Anticommuting sets for nine Pauli strings on three qubits

Each site has a spin ½ with Pauli matrices X, Y, Z, and a string is a product of these. Enclose the lowest eigenvalue E₀ of
  (a) H = 2X₃ + 2Z₁Y₂ − X₁X₃ + Z₁Z₃ + X₂X₃ − X₂Z₃ − X₂Y₃ + 2X₁Y₂X₃ + Z₁Y₂Z₃
  (b) H = X₃ − Z₁Y₂ − X₁X₃ + Z₁Z₃ − X₂X₃ − X₂Z₃ + X₂Y₃ − X₁Y₂X₃ − Z₁Y₂Z₃

Bounds are rounded outwards (lower ones down, upper ones up). Percentages come from the rounded numbers as printed.

(a) Giving each term its own lowest eigenvalue, E₀ ≥ −12. These terms anticommute:
  X₃ with Z₁Z₃, X₂Z₃, X₂Y₃, Z₁Y₂Z₃
  Z₁Y₂ with X₁X₃, X₂X₃, X₂Z₃, X₂Y₃, X₁Y₂X₃
  X₁X₃ with X₂Z₃, X₂Y₃
  Z₁Z₃ with X₂X₃, X₂Y₃
  X₂X₃ with X₂Z₃, X₂Y₃, X₁Y₂X₃
  X₂Z₃ with X₂Y₃, Z₁Y₂Z₃
A sum Σ aP of mutually anticommuting strings squares to Σ a², so it is at least −√(Σ a²). Splitting the terms into such groups,
  2Z₁Y₂ + X₂X₃ + 2X₁Y₂X₃ ≥ −√(4 + 1 + 4) = −3
  2X₃ + Z₁Z₃ − X₂Y₃ ≥ −√(4 + 1 + 1) = −√6
  −X₂Z₃ + Z₁Y₂Z₃ ≥ −√(1 + 1) = −√2
  −X₁X₃ ≥ −1
and E₀ ≥ −4 − √2 − √6 ≥ −7.8638.

Putting a = ⟨P⟩ gives Σ⟨P⟩² ≤ 1 on any such set. These inequalities can be added with weights, even where the sets overlap. The weighted sets
  5 × {Z₁Y₂, X₂X₃, X₁Y₂X₃}
  3 × {X₃, X₂Z₃, Z₁Y₂Z₃}
  3 × {Z₁Y₂, X₁X₃, X₂Z₃, X₂Y₃}
  3 × {X₃, Z₁Z₃, X₂Y₃}
add up to 6⟨X₃⟩² + 8⟨Z₁Y₂⟩² + 3⟨X₁X₃⟩² + 3⟨Z₁Z₃⟩² + 5⟨X₂X₃⟩² + 6⟨X₂Z₃⟩² + 6⟨X₂Y₃⟩² + 5⟨X₁Y₂X₃⟩² + 3⟨Z₁Y₂Z₃⟩² ≤ 14. By Cauchy–Schwarz, with each squared coupling divided by its coefficient in that sum,
  ⟨H⟩² ≤ 14·(4/6 + 4/8 + 1/3 + 1/3 + 1/5 + 1/6 + 1/6 + 4/5 + 1/3) = 49,
so E₀ ≥ −7.

For an upper bound, take the state (unnormalized, with Z = 1 on ↑):
  (5 + 2i)|↑↑↑⟩ + (−3 − 3i)|↑↑↓⟩ + (3 − 4i)|↑↓↑⟩ + (−3 + 5i)|↑↓↓⟩ − 7|↓↑↑⟩ + (4 + i)|↓↑↓⟩ + (−5 − 2i)|↓↓↑⟩ + (3 − 2i)|↓↓↓⟩ on sites 1, 2 and 3, with ⟨X₃⟩ = −89/107, ⟨X₁X₃⟩ = 65/107, ⟨Z₁Y₂⟩ = −53/107, ⟨Z₁Z₃⟩ = −23/107, ⟨X₂X₃⟩ = −45/107, ⟨X₂Y₃⟩ = 27/107, ⟨X₂Z₃⟩ = 38/107, ⟨X₁Y₂X₃⟩ = −79/107, ⟨Z₁Y₂Z₃⟩ = −27/107
This gives ⟨H⟩ = 2·(−89/107) + 2·(−53/107) − 65/107 − 23/107 − 45/107 − 38/107 − 27/107 + 2·(−79/107) − 27/107 = −667/107 ≤ −6.2336.

Hence −7 ≤ E₀ ≤ −6.2336, a gap of 12% of the trial energy's depth below the spectrum's mean (at 0). Numerically (uncertified) E₀ ≈ −6.2610, so the lower bound has 96% of the slack. In the numerical ground state the sets have Σ⟨P⟩² ≈ 0.96, 0.85, 0.81, 0.83. Equality in the bound would need, among other things, ⟨Z₁Y₂Z₃⟩ ≈ −0.67, ⟨Z₁Z₃⟩ ≈ −0.67 and ⟨X₁Y₂X₃⟩ ≈ −0.80, where that state has −0.25, −0.26 and −0.73.

(b) Term by term, E₀ ≥ −9. Grouping the terms,
  −Z₁Y₂ − X₁X₃ − X₂Z₃ + X₂Y₃ ≥ −√(1 + 1 + 1 + 1) = −2
  X₃ + Z₁Z₃ ≥ −√(1 + 1) = −√2
  −X₂X₃ − X₁Y₂X₃ ≥ −√(1 + 1) = −√2
  −Z₁Y₂Z₃ ≥ −1
and E₀ ≥ −3 − 2√2 ≥ −5.8285.

The weighted sets
  2 × {Z₁Y₂, X₂X₃, X₁Y₂X₃}
  2 × {X₃, X₂Z₃, Z₁Y₂Z₃}
  2 × {Z₁Y₂, X₁X₃, X₂Z₃, X₂Y₃}
  1 × {X₃, Z₁Z₃, X₂Y₃}
  1 × {Z₁Z₃, X₂X₃, X₂Y₃}
add up to 3⟨X₃⟩² + 4⟨Z₁Y₂⟩² + 2⟨X₁X₃⟩² + 2⟨Z₁Z₃⟩² + 3⟨X₂X₃⟩² + 4⟨X₂Z₃⟩² + 4⟨X₂Y₃⟩² + 2⟨X₁Y₂X₃⟩² + 2⟨Z₁Y₂Z₃⟩² ≤ 8. By Cauchy–Schwarz,
  ⟨H⟩² ≤ 8·(1/3 + 1/4 + 1/2 + 1/2 + 1/3 + 1/4 + 1/4 + 1/2 + 1/2) = 82/3,
so E₀ ≥ −5.2282.

For an upper bound, take the state:
  (4 + 2i)|↑↑↑⟩ + (−3 + 3i)|↑↑↓⟩ + (−3 + 4i)|↑↓↑⟩ + (4 − 4i)|↑↓↓⟩ − 7|↓↑↑⟩ + (4 + i)|↓↑↓⟩ + 3i|↓↓↑⟩ + (−3 + 2i)|↓↓↓⟩ on sites 1, 2 and 3, with ⟨X₃⟩ = −112/183, ⟨X₁X₃⟩ = 88/183, ⟨Z₁Y₂⟩ = 64/183, ⟨Z₁Z₃⟩ = −11/61, ⟨X₂X₃⟩ = 106/183, ⟨X₂Y₃⟩ = −94/183, ⟨X₂Z₃⟩ = 20/61, ⟨X₁Y₂X₃⟩ = 104/183, ⟨Z₁Y₂Z₃⟩ = 36/61
This gives ⟨H⟩ = −112/183 − 64/183 − 88/183 − 11/61 − 106/183 − 20/61 − 94/183 − 104/183 − 36/61 = −769/183 ≤ −4.2021.

Hence −5.2282 ≤ E₀ ≤ −4.2021, a gap of 24% of the trial energy's depth below the spectrum's mean (at 0). Numerically E₀ ≈ −4.2143, so the lower bound has 99% of the slack. In the ground state the sets have Σ⟨P⟩² ≈ 0.78, 0.81, 0.77, 0.67, 0.61. Equality in the bound would need, among other things, ⟨Z₁Z₃⟩ ≈ −0.77, ⟨X₁X₃⟩ ≈ 0.77 and ⟨X₁Y₂X₃⟩ ≈ 0.77, where that state has −0.17, 0.53 and 0.56.